# Ruling out fractional charges with products of consecutive integers: 8 electrons in 6 orbitals of formamidine

Formamidine (CH₄N₂, SMILES NC=N, with its heavy atoms numbered from the left). Bond lengths in Å: C–N3 1.26; N3–H7 1.02. We keep 8 electrons in 6 atom-centred combinations of RHF/cc-pVDZ orbitals, and freeze the other 16. They are 1 = sp(N3→H7), 2 = s(H7), 3 = sp(N3), 4 = p(N1), 5 = p(C), 6 = px(N3). Only h_pp and the Coulomb integrals (pp|qq) are kept, with the mean field of the other repulsion integrals included in h.

H = Σ h_pq E_pq + ½ Σ (pq|rs) (E_pq E_rs − δ_qr E_ps), where E_pq = a†_p↑ a_q↑ + a†_p↓ a_q↓. It is defined by these rounded integrals, in units of 5 millihartree, with h_pq = h_qp and (pq|rs) = (qp|rs) = (rs|pq). Any others are zero.
h11 = −817, h22 = −546, h33 = −752, h44 = −479, h55 = −530, h66 = −748
(11|11) = 188, (11|22) = 105, (11|33) = 129, (11|44) = 43, (11|55) = 69, (11|66) = 140, (22|22) = 155, (22|33) = 74, (22|44) = 40, (22|55) = 50, (22|66) = 81, (33|33) = 147, (33|44) = 40, (33|55) = 65, (33|66) = 124, (44|44) = 136, (44|55) = 66, (44|66) = 43, (55|55) = 126, (55|66) = 72, (66|66) = 141

Proved bounds with decimals are rounded down, and the gaps between bounds come from the printed numbers. Means, estimates and other approximate numbers below are rounded one at a time, so a list of them can miss its exact total in the last digit, and one that shows as zero may just be small. The bounds and gains that are used to compare choices come from unrounded coefficients, so a proof with rounded ones can differ from them. Choices that are combined are tuned again together, so their gains do not simply add.

With no hopping, H depends only on the occupations n_p, which are 0, 1 or 2 and add up to 8:
H = Σ h_pp n_p + ½ Σ (pp|pp) n_p (n_p − 1) + Σ_{p<q} (pp|qq) n_p n_q.
Its lowest value E belongs to the best way of assigning whole electrons to the atoms' orbitals. Finding that is hard in general, and a lower bound that is to stay tight as a real molecule's bonds are pulled apart has to solve a problem of this type. The aim is to prove which assignment is best without listing them all.

## Letting the occupations be any real numbers

Eliminate n6 with the total, and complete the square in each of the others. The weights are all positive, and the constant that is left gives E ≥ −2992.89. All the squares vanish when every orbital has the same potential, as in electronegativity equalization, which happens at
n ≈ (1.44, 0.63, 2.32, 1.90, 0.88, 0.84).

## A good assignment

Rounding these so as to keep their total gives the occupations 112211, with the energy −2975. Now try moving one electron at a time.
From 112211, the best moves change the energy by 6 for 2 → 1, 21 for 2 → 6, 25 for 5 → 6 and 10 for 6 → 1. None of them lowers it, so E ≤ −2975.

## Using that they are integers

Any sum q of occupations, with signs, is an integer, so (q − k)(q − k − 1) ≥ 0 for every integer k. Products of any two of the n_p and 2 − n_p are nonnegative too. We may subtract positive multiples of these from H, so long as its quadratic part stays positive, and complete the squares again. A product can help only if it is negative where the bound is now reached. And if the proof is to be exact, the product must be zero for the best assignment.

So in each round we use the unrounded occupations to evaluate (q − k)(q − k − 1) for every short sum q, with the k that makes it lowest, and every product of two of the n_p and 2 − n_p. Each table below has up to ten of the negative ones, picked to favour those that are short, strongly negative, and zero for our assignment. Rounding their tuned multiples can make the quadratic part negative, so we try five choices of safety margin and number of decimals, and keep the first whose bound rounds up to the highest integer.

## Round 1

With sums of up to four occupations, there are 302 products to choose from.

| product | its value there | gain, if it alone is added (computed) |
| --- | --- | --- |
| (n1 − 1)(n1 − 2) | −0.25 | 4.2 |
| (n3 − 2)(n3 − 3) | −0.22 | 1.9 |
| n2 (n2 − 1) | −0.23 | 7.0 |
| n3 (2 − n3) | −0.74 | 1.9 |
| n4 (2 − n3) | −0.60 | 1.9 |
| n6 (n6 − 1) | −0.14 | 0.3 |
| (n1 + n4 − 3)(n1 + n4 − 4) | −0.22 | 1.7 |
| (n2 + n4 − 2)(n2 + n4 − 3) | −0.25 | 8.0 |
| (n2 + n5 − 1)(n2 + n5 − 2) | −0.25 | 6.1 |
| (n2 + n6 − 1)(n2 + n6 − 2) | −0.25 | 2.0 |

Each of these is zero for 112211.

Tuning all the multiples together, and leaving out those that add little, subtract
12(n1 − 1)(n1 − 2) + 11(n3 − 2)(n3 − 3) + 28(n2 + n4 − 2)(n2 + n4 − 3) + 22(n2 + n5 − 1)(n2 + n5 − 2)
Completing the squares exactly then gives E ≥ −2976.74.

## Round 2

With the best multiples, the squares now vanish at n ≈ (1.00, 1.09, 2.00, 1.91, 0.91, 1.09).

| product | its value there | gain, if it alone is added (computed) |
| --- | --- | --- |
| (n2 − 1)(n2 − 2) | −0.08 | 0.2 |
| (n4 − 1)(n4 − 2) | −0.08 | 0.4 |
| (n6 − 1)(n6 − 2) | −0.08 | 0.3 |
| n5 (n5 − 1) | −0.08 | 0.5 |
| (n2 + n6 − 2)(n2 + n6 − 3) | −0.14 | 0.2 |
| (n2 − n4 + 1)(n2 − n4) | −0.14 | 0.2 |
| (n2 − n5)(n2 − n5 − 1) | −0.14 | 0.3 |
| (n4 + n5 − 2)(n4 + n5 − 3) | −0.14 | 1.6 |
| (n4 − n6)(n4 − n6 − 1) | −0.14 | 0.5 |
| (n5 − n6 + 1)(n5 − n6) | −0.14 | 0.3 |

Each of these is zero for 112211.

Tuning all the multiples together, and leaving out those that add little, subtract in all
14(n1 − 1)(n1 − 2) + 10(n3 − 2)(n3 − 3) + 28(n2 + n4 − 2)(n2 + n4 − 3) + 18(n2 + n5 − 1)(n2 + n5 − 2) + 19(n4 + n5 − 2)(n4 + n5 − 3)
Completing the squares exactly then gives E ≥ −2975.10.

## Result

Every assignment has an integer energy, so the bound can be rounded up. That proves that E = −2975 exactly for this Hamiltonian, and that no assignment is better than 112211. Letting the occupations be any real numbers made the first bound too low by about 89 millihartree.

# The same method for 8 electrons in 8 orbitals of methylhydrazine with its C–N2 bond stretched to 2.15 Å

Methylhydrazine (CH₆N₂, SMILES CNN, with its heavy atoms numbered from the left), with its C–N2 bond stretched from 1.45 to 2.15 Å. Bond lengths in Å: N2–N3 1.42; N3–H8 1.03; N3–H9 1.02. We keep 8 electrons in 8 atom-centred combinations of RHF/cc-pVDZ orbitals, and freeze the other 18. They are 1 = sp(N2→N3), 2 = sp(N3→N2), 3 = sp(N3→H9), 4 = s(H9), 5 = sp(N3→H8), 6 = s(H8), 7 = sp(C→N2), 8 = sp(N2→C). Only h_pp and the Coulomb integrals (pp|qq) are kept, with the mean field of the other repulsion integrals included in h.

H = Σ h_pq E_pq + ½ Σ (pq|rs) (E_pq E_rs − δ_qr E_ps), where E_pq = a†_p↑ a_q↑ + a†_p↓ a_q↓. It is defined by these rounded integrals, in units of 10 millihartree, with h_pq = h_qp and (pq|rs) = (qp|rs) = (rs|pq). Any others are zero.
h11 = −353, h22 = −420, h33 = −416, h44 = −271, h55 = −415, h66 = −272, h77 = −201, h88 = −311
(11|11) = 92, (11|22) = 53, (11|33) = 40, (11|44) = 28, (11|55) = 40, (11|66) = 27, (11|77) = 28, (11|88) = 69, (22|22) = 90, (22|33) = 75, (22|44) = 40, (22|55) = 75, (22|66) = 40, (22|77) = 22, (22|88) = 39, (33|33) = 95, (33|44) = 53, (33|55) = 75, (33|66) = 40, (33|77) = 20, (33|88) = 32, (44|44) = 78, (44|55) = 40, (44|66) = 28, (44|77) = 17, (44|88) = 24, (55|55) = 95, (55|66) = 53, (55|77) = 20, (55|88) = 32, (66|66) = 78, (66|77) = 19, (66|88) = 25, (77|77) = 62, (77|88) = 34, (88|88) = 75

With no hopping, H depends only on the occupations n_p, which are 0, 1 or 2 and add up to 8:
H = Σ h_pp n_p + ½ Σ (pp|pp) n_p (n_p − 1) + Σ_{p<q} (pp|qq) n_p n_q.
Its lowest value E belongs to the best way of assigning whole electrons to the atoms' orbitals.

## Letting the occupations be any real numbers

Eliminate n8 with the total, and complete the square in each of the others. The weights are all positive, and the constant that is left gives E ≥ −1582.47. All the squares vanish when every orbital has the same potential, as in electronegativity equalization, which happens at
n ≈ (1.05, 0.94, 1.38, 0.62, 1.34, 0.62, 0.98, 1.07).

## A good assignment

Rounding these so as to keep their total gives the occupations 11111111, with the energy −1571. Now try moving one electron at a time.
From 11111111, the best moves change the energy by 2 for 4 → 3, 14 for 6 → 2, 2 for 6 → 5 and 11 for 8 → 1. None of them lowers it, so E ≤ −1571.

## Round 1

With sums of up to four occupations, there are 968 products to choose from.

| product | its value there | gain, if it alone is added (computed) |
| --- | --- | --- |
| (n3 − 1)(n3 − 2) | −0.24 | 1.6 |
| (n5 − 1)(n5 − 2) | −0.22 | 1.3 |
| n4 (n4 − 1) | −0.23 | 3.6 |
| n6 (n6 − 1) | −0.24 | 3.6 |
| (n1 + n3 − 2)(n1 + n3 − 3) | −0.25 | 1.0 |
| (n2 + n4 − 1)(n2 + n4 − 2) | −0.25 | 1.3 |
| (n2 + n6 − 1)(n2 + n6 − 2) | −0.25 | 1.3 |
| (n3 + n8 − 2)(n3 + n8 − 3) | −0.25 | 1.1 |
| (n5 + n8 − 2)(n5 + n8 − 3) | −0.24 | 0.9 |
| (n6 + n7 − 1)(n6 + n7 − 2) | −0.24 | 2.7 |

Each of these is zero for 11111111.

Tuning all the multiples together, and leaving out those that add little, subtract
18 n4 (n4 − 1) + 16 n6 (n6 − 1) + 2(n3 + n8 − 2)(n3 + n8 − 3) + 4(n6 + n7 − 1)(n6 + n7 − 2)
Completing the squares exactly then gives E ≥ −1573.85.

## Round 2

With the best multiples the quadratic part becomes flat in some directions, so the bound is now reached on a whole line or plane, and what matters is a product's mean over a distribution there. The distribution that the products so far can't rule out has means and variances of about
(1.10, 1.01, 1.17, 0.83, 1.21, 0.84, 0.95, 0.90) and (0.00, 0.00, 0.07, 0.14, 0.07, 0.13, 0.00, 0.00).

| product | its mean there | gain, if it alone is added (computed) |
| --- | --- | --- |
| (n1 − 1)(n1 − 2) | −0.09 | 0.1 |
| (n5 − 1)(n5 − 2) | −0.10 | 0.2 |
| n8 (n8 − 1) | −0.09 | 0.1 |
| (n3 + n5 − 2)(n3 + n5 − 3) | −0.23 | 1.1 |
| (n3 − n6)(n3 − n6 − 1) | −0.21 | 0.6 |
| (n4 + n6 − 1)(n4 + n6 − 2) | −0.22 | 1.2 |
| (n4 − n5 + 1)(n4 − n5) | −0.22 | 0.8 |
| (n1 + n3 + n5 − 3)(n1 + n3 + n5 − 4) | −0.25 | 0.8 |
| (n2 + n3 + n5 − 3)(n2 + n3 + n5 − 4) | −0.24 | 2.1 |
| (n4 + n6 + n8 − 2)(n4 + n6 + n8 − 3) | −0.24 | 1.0 |

Each of these is zero for 11111111.

Tuning all the multiples together, and leaving out those that add little, subtract in all
17 n4 (n4 − 1) + 15 n6 (n6 − 1) + 2(n3 + n8 − 2)(n3 + n8 − 3) + 5(n6 + n7 − 1)(n6 + n7 − 2) + 2(n1 − 1)(n1 − 2) + 9(n2 + n3 + n5 − 3)(n2 + n3 + n5 − 4) + 2(n4 + n6 + n8 − 2)(n4 + n6 + n8 − 3)
Completing the squares exactly then gives E ≥ −1571.51.

## Result

Every assignment has an integer energy, so the bound can be rounded up. That proves that E = −1571 exactly for this Hamiltonian, and that no assignment is better than 11111111. Letting the occupations be any real numbers made the first bound too low by about 115 millihartree.

# The same method for 12 electrons in 10 orbitals of carbon suboxide with its C2–C3–C4 angle at 115°

Carbon suboxide (C₃O₂, SMILES O=C=C=C=O, with its heavy atoms numbered from the left), with its C2–C3–C4 angle set to 115°. It lies in the yz plane. Bond lengths in Å: O1–C2, C4–O5 1.16; C2–C3, C3–C4 1.27. We keep 12 electrons in 10 atom-centred combinations of RHF/6-31G orbitals, and freeze the other 22. They are 1 = p(O1), 2 = p(C2), 3 = p(C4), 4 = p(O5), 5 = px(O1), 6 = px(C2), 7 = px(C4), 8 = px(O5), 9 = px(C3), 10 = sp(C3). Only h_pp and the Coulomb integrals (pp|qq) are kept, with the mean field of the other repulsion integrals included in h.

H = Σ h_pq E_pq + ½ Σ (pq|rs) (E_pq E_rs − δ_qr E_ps), where E_pq = a†_p↑ a_q↑ + a†_p↓ a_q↓. It is defined by these rounded integrals, in units of 5 millihartree, with h_pq = h_qp and (pq|rs) = (qp|rs) = (rs|pq). Any others are zero.
h1,1 = −809, h2,2 = −760, h3,3 = −760, h4,4 = −809, h5,5 = −809, h6,6 = −756, h7,7 = −756, h8,8 = −809, h9,9 = −742, h10,10 = −728
(1,1|1,1) = 167, (1,1|2,2) = 77, (1,1|3,3) = 33, (1,1|4,4) = 26, (1,1|5,5) = 150, (1,1|6,6) = 75, (1,1|7,7) = 33, (1,1|8,8) = 26, (1,1|9,9) = 41, (1,1|10,10) = 39, (2,2|2,2) = 134, (2,2|3,3) = 50, (2,2|4,4) = 33, (2,2|5,5) = 75, (2,2|6,6) = 120, (2,2|7,7) = 48, (2,2|8,8) = 33, (2,2|9,9) = 69, (2,2|10,10) = 64, (3,3|3,3) = 134, (3,3|4,4) = 77, (3,3|5,5) = 33, (3,3|6,6) = 48, (3,3|7,7) = 120, (3,3|8,8) = 75, (3,3|9,9) = 69, (3,3|10,10) = 64, (4,4|4,4) = 167, (4,4|5,5) = 26, (4,4|6,6) = 33, (4,4|7,7) = 75, (4,4|8,8) = 150, (4,4|9,9) = 41, (4,4|10,10) = 39, (5,5|5,5) = 167, (5,5|6,6) = 77, (5,5|7,7) = 32, (5,5|8,8) = 25, (5,5|9,9) = 42, (5,5|10,10) = 39, (6,6|6,6) = 134, (6,6|7,7) = 46, (6,6|8,8) = 32, (6,6|9,9) = 70, (6,6|10,10) = 63, (7,7|7,7) = 134, (7,7|8,8) = 77, (7,7|9,9) = 70, (7,7|10,10) = 63, (8,8|8,8) = 167, (8,8|9,9) = 42, (8,8|10,10) = 39, (9,9|9,9) = 129, (9,9|10,10) = 115, (10,10|10,10) = 138

With no hopping, H depends only on the occupations n_p, which are 0, 1 or 2 and add up to 12:
H = Σ h_pp n_p + ½ Σ (pp|pp) n_p (n_p − 1) + Σ_{p<q} (pp|qq) n_p n_q.
Its lowest value E belongs to the best way of assigning whole electrons to the atoms' orbitals.

## Letting the occupations be any real numbers

Eliminate n10 with the total, and complete the square in each of the others. The weights are all positive, and the constant that is left gives E ≥ −5345.00. All the squares vanish when every orbital has the same potential, as in electronegativity equalization, which happens at
n ≈ (1.53, 0.79, 0.79, 1.53, 1.63, 0.91, 0.91, 1.63, 0.69, 1.60).

## A good assignment

Rounding these so as to keep their total gives the occupations 1111211211, with the energy −5325. Now try moving one electron at a time.
From 1111211211, the best moves change the energy by 14 for 2 → 6, 2 for 5 → 1, 2 for 8 → 4 and −3 for 9 → 10. Take 9 → 10.
From 1111211202, the best moves change the energy by 12 for 2 → 6, 3 for 5 → 1, 3 for 8 → 4 and 3 for 10 → 9. None of them lowers it, so E ≤ −5328.

## Round 1

With sums of up to four occupations, there are 2450 products to choose from.

| product | its value there | gain, if it alone is added (computed) |
| --- | --- | --- |
| (n1 − 1)(n1 − 2) | −0.25 | 3.4 |
| (n10 − 1)(n10 − 2) | −0.24 | 2.9 |
| (n4 − 1)(n4 − 2) | −0.25 | 3.4 |
| (n5 − 1)(n5 − 2) | −0.23 | 2.2 |
| (n8 − 1)(n8 − 2) | −0.23 | 2.2 |
| n2 (n2 − 1) | −0.17 | 0.6 |
| n3 (n3 − 1) | −0.17 | 0.6 |
| n9 (n9 − 1) | −0.21 | 1.3 |
| (n6 + n10 − 2)(n6 + n10 − 3) | −0.25 | 1.7 |
| (n7 + n10 − 2)(n7 + n10 − 3) | −0.25 | 1.7 |

Each of these is zero for 1111211202.

Tuning all the multiples together, and leaving out those that add little, subtract
14.7(n1 − 1)(n1 − 2) + 12.9(n10 − 1)(n10 − 2) + 14.7(n4 − 1)(n4 − 2) + 5.8 n2 (n2 − 1) + 5.8 n3 (n3 − 1) + 4.2 n9 (n9 − 1)
Completing the squares exactly then gives E ≥ −5332.45.

## Round 2

With the best multiples the quadratic part becomes flat in some directions, so the bound is now reached on a whole line or plane, and what matters is a product's mean over a distribution there. The distribution that the products so far can't rule out has means and variances of about
(1.53, 0.99, 0.99, 1.53, 1.61, 0.72, 0.72, 1.61, 0.62, 1.67) and (0.25, 0.01, 0.01, 0.25, 0.19, 0.00, 0.00, 0.19, 0.24, 0.22).

| product | its mean there | gain, if it alone is added (computed) |
| --- | --- | --- |
| n6 (n6 − 1) | −0.20 | 0.7 |
| n7 (n7 − 1) | −0.20 | 0.7 |
| (n2 + n6 − 1)(n2 + n6 − 2) | −0.20 | 2.4 |
| (n2 + n7 − 1)(n2 + n7 − 2) | −0.20 | 0.3 |
| (n3 + n6 − 1)(n3 + n6 − 2) | −0.20 | 0.3 |
| (n3 + n7 − 1)(n3 + n7 − 2) | −0.20 | 2.4 |
| (n5 + n9 − 2)(n5 + n9 − 3) | −0.17 | 0.1 |
| (n6 + n7 − 1)(n6 + n7 − 2) | −0.25 | 0.8 |
| (n8 + n9 − 2)(n8 + n9 − 3) | −0.17 | 0.1 |
| (n9 + n10 − 2)(n9 + n10 − 3) | −0.20 | 2.9 |

Each of these is zero for 1111211202.

Tuning all the multiples together, and leaving out those that add little, subtract in all
13(n1 − 1)(n1 − 2) + 15(n10 − 1)(n10 − 2) + 13(n4 − 1)(n4 − 2) + 2 n2 (n2 − 1) + 2 n3 (n3 − 1) + 15(n2 + n6 − 1)(n2 + n6 − 2) + 15(n3 + n7 − 1)(n3 + n7 − 2) + 10(n9 + n10 − 2)(n9 + n10 − 3)
Completing the squares exactly then gives E ≥ −5328.29.

## Result

Every assignment has an integer energy, so the bound can be rounded up. That proves that E = −5328 exactly for this Hamiltonian, and that no assignment is better than 1111211202. Letting the occupations be any real numbers made the first bound too low by about 85 millihartree.

# The same method for 12 electrons in 10 orbitals of carbon suboxide with its C2–C3–C4 angle at 180°

Carbon suboxide (C₃O₂, SMILES O=C=C=C=O, with its heavy atoms numbered from the left), with its C2–C3–C4 angle set to 180°. It lies along y. Bond lengths in Å: O1–C2, C4–O5 1.16; C2–C3, C3–C4 1.27. We keep 12 electrons in 10 atom-centred combinations of RHF/6-31G orbitals, and freeze the other 22. They are 1 = pz(O1), 2 = pz(C2), 3 = pz(C4), 4 = pz(O5), 5 = px(O1), 6 = px(C2), 7 = px(C4), 8 = px(O5), 9 = px(C3), 10 = pz(C3). Only h_pp and the Coulomb integrals (pp|qq) are kept, with the mean field of the other repulsion integrals included in h.

H = Σ h_pq E_pq + ½ Σ (pq|rs) (E_pq E_rs − δ_qr E_ps), where E_pq = a†_p↑ a_q↑ + a†_p↓ a_q↓. It is defined by these rounded integrals, in units of 5 millihartree, with h_pq = h_qp and (pq|rs) = (qp|rs) = (rs|pq). Any others are zero.
h1,1 = −793, h2,2 = −737, h3,3 = −737, h4,4 = −793, h5,5 = −793, h6,6 = −737, h7,7 = −737, h8,8 = −793, h9,9 = −740, h10,10 = −740
(1,1|1,1) = 167, (1,1|2,2) = 77, (1,1|3,3) = 28, (1,1|4,4) = 22, (1,1|5,5) = 150, (1,1|6,6) = 75, (1,1|7,7) = 28, (1,1|8,8) = 22, (1,1|9,9) = 42, (1,1|10,10) = 42, (2,2|2,2) = 135, (2,2|3,3) = 40, (2,2|4,4) = 28, (2,2|5,5) = 75, (2,2|6,6) = 121, (2,2|7,7) = 40, (2,2|8,8) = 28, (2,2|9,9) = 69, (2,2|10,10) = 70, (3,3|3,3) = 135, (3,3|4,4) = 77, (3,3|5,5) = 28, (3,3|6,6) = 40, (3,3|7,7) = 121, (3,3|8,8) = 75, (3,3|9,9) = 69, (3,3|10,10) = 70, (4,4|4,4) = 167, (4,4|5,5) = 22, (4,4|6,6) = 28, (4,4|7,7) = 75, (4,4|8,8) = 150, (4,4|9,9) = 42, (4,4|10,10) = 42, (5,5|5,5) = 167, (5,5|6,6) = 77, (5,5|7,7) = 28, (5,5|8,8) = 22, (5,5|9,9) = 42, (5,5|10,10) = 42, (6,6|6,6) = 135, (6,6|7,7) = 40, (6,6|8,8) = 28, (6,6|9,9) = 70, (6,6|10,10) = 69, (7,7|7,7) = 135, (7,7|8,8) = 77, (7,7|9,9) = 70, (7,7|10,10) = 69, (8,8|8,8) = 167, (8,8|9,9) = 42, (8,8|10,10) = 42, (9,9|9,9) = 129, (9,9|10,10) = 115, (10,10|10,10) = 129

With no hopping, H depends only on the occupations n_p, which are 0, 1 or 2 and add up to 12:
H = Σ h_pp n_p + ½ Σ (pp|pp) n_p (n_p − 1) + Σ_{p<q} (pp|qq) n_p n_q.
Its lowest value E belongs to the best way of assigning whole electrons to the atoms' orbitals.

## Letting the occupations be any real numbers

Eliminate n10 with the total, and complete the square in each of the others. The weights are all positive, and the constant that is left gives E ≥ −5243.10. All the squares vanish when every orbital has the same potential, as in electronegativity equalization, which happens at
n ≈ (1.59, 0.87, 0.87, 1.59, 1.59, 0.87, 0.87, 1.59, 1.09, 1.09).

## A good assignment

Rounding these so as to keep their total gives the occupations 1111211211, with the energy −5229. Now try moving one electron at a time.
From 1111211211, the best moves change the energy by 0 for 5 → 1, 12 for 6 → 2, 12 for 7 → 3 and 0 for 8 → 4. None of them lowers it, so E ≤ −5229.

## Round 1

With sums of up to four occupations, there are 2450 products to choose from.

| product | its value there | gain, if it alone is added (computed) |
| --- | --- | --- |
| (n1 − 1)(n1 − 2) | −0.24 | 2.7 |
| (n4 − 1)(n4 − 2) | −0.24 | 2.7 |
| (n5 − 1)(n5 − 2) | −0.24 | 2.7 |
| (n8 − 1)(n8 − 2) | −0.24 | 2.7 |
| (n1 + n2 − 2)(n1 + n2 − 3) | −0.25 | 1.7 |
| (n1 + n3 − 2)(n1 + n3 − 3) | −0.25 | 1.5 |
| (n1 + n6 − 2)(n1 + n6 − 3) | −0.25 | 1.3 |
| (n1 + n7 − 2)(n1 + n7 − 3) | −0.25 | 1.5 |
| (n2 + n4 − 2)(n2 + n4 − 3) | −0.25 | 1.5 |
| (n2 + n5 − 2)(n2 + n5 − 3) | −0.25 | 1.3 |

Each of these is zero for 1111211211.

Tuning all the multiples together, and leaving out those that add little, subtract
8(n1 − 1)(n1 − 2) + 8(n4 − 1)(n4 − 2) + 8(n5 − 1)(n5 − 2) + 8(n8 − 1)(n8 − 2)
Completing the squares exactly then gives E ≥ −5235.36.

## Round 2

With the best multiples the quadratic part becomes flat in some directions, so the bound is now reached on a whole line or plane, and what matters is a product's mean over a distribution there. The distribution that the products so far can't rule out has means and variances of about
(1.59, 0.86, 0.86, 1.59, 1.59, 0.86, 0.86, 1.59, 1.08, 1.08) and (0.24, 0.01, 0.01, 0.24, 0.24, 0.01, 0.01, 0.24, 0.00, 0.00).

| product | its mean there | gain, if it alone is added (computed) |
| --- | --- | --- |
| n2 (n2 − 1) | −0.11 | 0.2 |
| n3 (n3 − 1) | −0.11 | 0.2 |
| n6 (n6 − 1) | −0.11 | 0.2 |
| n7 (n7 − 1) | −0.11 | 0.2 |
| (n2 + n3 − 1)(n2 + n3 − 2) | −0.18 | 0.3 |
| (n2 + n6 − 1)(n2 + n6 − 2) | −0.20 | 2.6 |
| (n2 + n7 − 1)(n2 + n7 − 2) | −0.20 | 0.3 |
| (n3 + n6 − 1)(n3 + n6 − 2) | −0.20 | 0.3 |
| (n3 + n7 − 1)(n3 + n7 − 2) | −0.20 | 2.6 |
| (n6 + n7 − 1)(n6 + n7 − 2) | −0.18 | 0.3 |

Each of these is zero for 1111211211.

Tuning all the multiples together, and leaving out those that add little, subtract in all
8.3(n1 − 1)(n1 − 2) + 8.3(n4 − 1)(n4 − 2) + 8.3(n5 − 1)(n5 − 2) + 8.3(n8 − 1)(n8 − 2) + 19.3(n2 + n6 − 1)(n2 + n6 − 2) + 19.3(n3 + n7 − 1)(n3 + n7 − 2)
Completing the squares exactly then gives E ≥ −5229.83.

## Result

Every assignment has an integer energy, so the bound can be rounded up. That proves that E = −5229 exactly for this Hamiltonian, and that no assignment is better than 1111211211. Letting the occupations be any real numbers made the first bound too low by about 71 millihartree.